Delsarte–Yudin bounds for 16 pure states on ℂP² with the soft-core repulsion 1/(1 + (r/0.6)³)

N = 16 pure states of a system with 3 levels act as classical particles. Unit vectors x and y have the distance r = √(1 − |⟨x,y⟩|²). The energy E sums 1/(1 + (r/0.6)³) over all 120 pairs, and E₀ is its minimum. Particles may coincide.

Bounds, including those on the energy's second difference in N, are rounded outwards (lower ones down, upper ones up). Gaps and the slack on the trial come from the printed bounds, and shares of the slack are rounded so that they add up.

Write 1/(1 + (r/0.6)³) as f(t), with t = |⟨x,y⟩|². The zonal polynomials of ℂP² are P₁ = (3t − 1)/2, P₂ = (10t² − 8t + 1)/3, P₃ = (35t³ − 45t² + 15t − 1)/4, P₄ = (126t⁴ − 224t³ + 126t² − 24t + 1)/5, P₅ = (462t⁵ − 1050t⁴ + 840t³ − 280t² + 35t − 1)/6, … By the addition theorem, each structure factor S_k = 1 + (1/8) Σ_pairs P_k(t) is a sum of squares. For h = Σ c_k P_k,
E = 128 c₀ − 8 h(1) + Σ_pairs (f − h) + 8 Σ_(k≥1) c_k S_k,
so E₀ ≥ 128 c₀ − 8 h(1) if h ≤ f and c₁, c₂, … ≥ 0. Numerically f = 0.323 + 0.421 P₁ + 0.248 P₂ + 0.0778 P₃ − 0.00487 P₄ − 0.0245 P₅ − 0.0194 P₆ + … The negative P₄ term rules out h = f.

Linear programs find h, and interval arithmetic proves h ≤ f. The dual optimum (uncertified) gives a particle w partners at each contact point t, and its first negative S_k shows the least degree worth trying next.
degree | t (w) with w ≥ 0.01 | f(t) | lower bound | next S_k ≤ −0.002 (k ≤ 20) | seconds
1 | 0.289 (15) | 0.265 | 31.77 | S₂ = −1.4 | 0.03
2 | 0 (3.7), 0.385 (11.3) | 0.178, 0.309 | 33.167 | S₅ = −0.10 | 0.03
5 | 0.005 (3.8), 0.386 (11.2) | 0.179, 0.31 | 33.175 | – | 0.04

The best of 300 descents has, numerically, 6 kinds of site (6 + 3 + 3 + 2 + 1 + 1), with t from 0 to 0.483. Its S_k start 0.0011, 0.024, 0.51, 2.3, 0.29, 0.98. Its verified energy gives 33.175 ≤ E₀ ≤ 33.277. Random positions average 38.801, so the correlation energy (the amount that the upper bound saves) is 5.524. Relative to the correlation energy, the gap is 27% at degree 1, 2.0% at 2 and 1.8% at 5.

A short certificate is exactly
h = 0.30946 + 0.3566 P₁ + 0.1394 P₂,
with h ≤ f proved on 13 subintervals. It has h(1) = 0.80546 against f(1) = 1, so E₀ ≥ 33.167. Its slack on the trial is 0.110. From unrounded values, the S_k supply 27.0% of that, including S₁ (2.8%) and S₂ (24.2%). The table shares out the rest, assigning the trial's pairs to the nearest local minimum of f − h.
t | P₁, P₂ | f | h | pairs | share of slack
0 | −0.5, 0.333 | 0.17763 | 0.17763 | 30 | 19.6%
0.385 | 0.078, −0.199 | 0.30932 | 0.30932 | 90 | 53.4%
1 | 1, 1 | 1.00000 | 0.80546 | 0 | 0%

The same h gives E₀ ≥ 0.15473N² − 0.40273N for every N.
N | lower | upper
14 | 24.688 | 24.803
15 | 28.773 | 28.890
16 | 33.167 | 33.277
17 | 37.8705 | 37.9620
18 | 42.883 | 43.004
With the best bounds for 16, this puts E₀(17) − 2E₀(16) + E₀(15) between 0.08 and 0.51.